Local-energy lower bounds in the S sector of charges −1, −1, +1 with masses 2, 1, 3

Particles 1, 2 and 3 have charges −1, −1, +1 and masses 2, 1, 3, and move in continuous space. With ħ = 1,
H = p₁²/4 + p₂²/2 + p₃²/6 − 1/r₁ − 1/r₂ + 1/r₁₂,
where r₁ and r₂ are measured from particle 3 and p₃ = −p₁ − p₂.
The S sector has L = 0 and even parity. Its continuum starts at E∞ = −0.6, the 1s energy of the pair (1, 3), whose reduced mass is 1.2. Bound the bottom E₁ of its spectrum from below without knowing any higher level, with gaps relative to |E∞|.

Bounds are rounded outwards (lower ones down, upper ones up). Gaps come from the printed numbers, as does the final percentage, which is rounded up.

Barta's inequality. Take φ = exp(−S), which needn't be normalizable. Writing ψ = φf gives ⟨H⟩ = ∫ |φ|² Σᵢ|∇ᵢf|²/(2mᵢ) + ⟨Hφ/φ⟩, so E₁ is at least the infimum of the local energy Hφ/φ = V + Σᵢ(ΔᵢS − |∇ᵢS|²)/(2mᵢ). The poles of the potential V cancel if S's slope in each distance is exactly that pair's reduced mass times its attraction, here 1.2 × 1, 0.75 × 1 and −(2/3) × 1. That gives S₀ = 1.2r₁ + 0.75r₂ − (2/3)r₁₂ and, with θᵢ the angle at particle i,
Hφ/φ = −157/120 + 0.4 cos θ₁ + 0.5 cos θ₂ − 0.3 cos θ₃.
This is least on a straight line, since a stationary triangle would need all three cosines' coefficients to share a strict sign. With particle 1, 2 or 3 in the middle it is −181/120, −41/24 or −13/120, so E₁ ≥ −41/24. Dropping the repulsion and p₃² gives −1.5, which is better. From above, 126 Hylleraas terms reach only −0.5999462, so the bound is E₁ ≤ E∞ ≤ −0.6000000.

Cubic corrections. Take S = S₀ + P/(ℓ² + r₁² + r₂²) with ℓ = 2, where the cubic P leaves those slopes unchanged wherever two particles meet. Hφ/φ is concave in P, so the best P solves a convex problem. Its terms were dropped one at a time, always the one least missed on a sample of triangles. The table admits them in the reverse order, and gives the best bound so far:
term added | E₁ ≥ | gap/|E∞|
r₁₂² | −41/24 | 1.8
r₁(r₂² − r₁₂²) | −1.511 | 1.5
r₂(r₁² − r₁₂²) | −1.287 | 1.1
r₂³ | −1.267 | 1.1
r₁³ | −1.085 | 0.81
r₁₂³ | −1.08 | 0.80
[r₁r₂(r₁ + r₂ − r₁₂) + r₁₂(r₁² + r₂²)/2] | −0.904 | 0.51
r₂² | −0.889 | 0.48
r₁² | −0.855 | 0.43
r₁₂(r₁² − r₂²) | −0.853 | 0.42
With all the terms, ℓ = 0.7 gives −0.962, ℓ = 5 gives −0.899 and ℓ = 10 gives −1.128.

Certificates. Clearing denominators turns Hφ/φ − E into a polynomial of degree 11, and its Bernstein coefficients are checked to be nonnegative on boxes of size and shape that cover all triangles, however large. With P's coefficients rounded, which can cost a little,
P = 0.86r₁₂² − 0.37r₁(r₂² − r₁₂²) − 0.15r₂(r₁² − r₁₂²) proves E₁ ≥ −1.29;
P = 0.78r₁₂² − 0.27r₁³ − 0.3r₂³ − 0.16r₁(r₂² − r₁₂²) − 0.17r₂(r₁² − r₁₂²) proves E₁ ≥ −1.09;
P = 0.931r₁² + r₂² + 0.465r₁₂² − 0.73r₁³ − 0.749r₂³ − 0.337r₁₂³ − 0.542r₁(r₂² − r₁₂²) − 0.668r₂(r₁² − r₁₂²) + 0.643[r₁r₂(r₁ + r₂ − r₁₂) + r₁₂(r₁² + r₂²)/2] proves E₁ ≥ −0.855. On a few triangles, the local energy of S₀ compares as follows with that for the last P, whose three parts use the unrounded slopes:
r₁, r₂, r₁₂ | Hφ/φ for S₀ | S's three slopes | V | terms linear in S | quadratic term | Hφ/φ
0.7, 1.4, 0.7 | −1.51 | 1.21, 0.556, −0.333 | −0.71 | 1.21 | −1.15 | −0.65
0.7, 1.4, 2.1 | −0.11 | 1.30, 0.777, −0.175 | −1.67 | 1.95 | −0.55 | −0.27
0.7, 3.5, 2.8 | −1.51 | 1.20, 0.0224, 0.0750 | −1.36 | 1.43 | −0.57 | −0.50
1.4, 0.7, 0.7 | −1.71 | 0.967, 0.791, −0.352 | −0.714 | 1.299 | −1.262 | −0.677
1.4, 2.1, 2.8 | −0.52 | 1.06, 0.431, 0.00260 | −0.833 | 0.540 | −0.553 | −0.846
2.8, 3.5, 0.7 | −1.51 | 0.961, 0.285, −0.430 | 0.7857 | −0.4425 | −0.7529 | −0.4097
3.5, 1.4, 2.8 | −1.29 | 0.466, 0.757, −0.0101 | −0.643 | 0.736 | −0.549 | −0.456
4.2, 5.6, 7 | −0.67 | 0.801, 0.133, 0.123 | −0.274 | 0.066 | −0.333 | −0.541

What holds the cubic bound down at ℓ = 2. The dual optimum (uncertified) is a distribution over the triangles where Hφ/φ is least. Each row merges nearby triangles and shows the heaviest:
weight | r₁, r₂, r₁₂
52% | 1.49, 2.21, 3.12
25% | infinitely large, as 1.00 : 1.00 : ≈ 0 (flat)
9% | ≈ 0, 2.09, 2.09 (flat)
8% | 0.811, 0.811, ≈ 0 (flat)
4% | 1.69, ≈ 0, 1.69 (flat)
2% | infinitely large, as 1.00 : ≈ 0 : 1.00 (flat)
< 1% | all others

Higher degrees. Take S = S₀ + P/(ℓ² + r₁² + r₂²)ⁿ, with P of degree 2n + 1 and ℓ from a coarse scan:
n | coefficients | ℓ | E₁ ≥ | gap/|E∞| | seconds
1 | 10 | 2 | −0.853 | 0.42 | 0.4
2 | 40 | 2 | −0.6122 | 0.020 | 5
3 | 98 | 3 | −0.60003 | 5.0e-5 | 80
At n = 3 the proof falls short of the optimum on sampled triangles by over 15% of the gap, so these functions may allow a better bound.
So −0.60003 ≤ E₁ ≤ −0.6000000. That doesn't decide whether particle 2 binds, but any binding is under 0.0050% of |E∞|.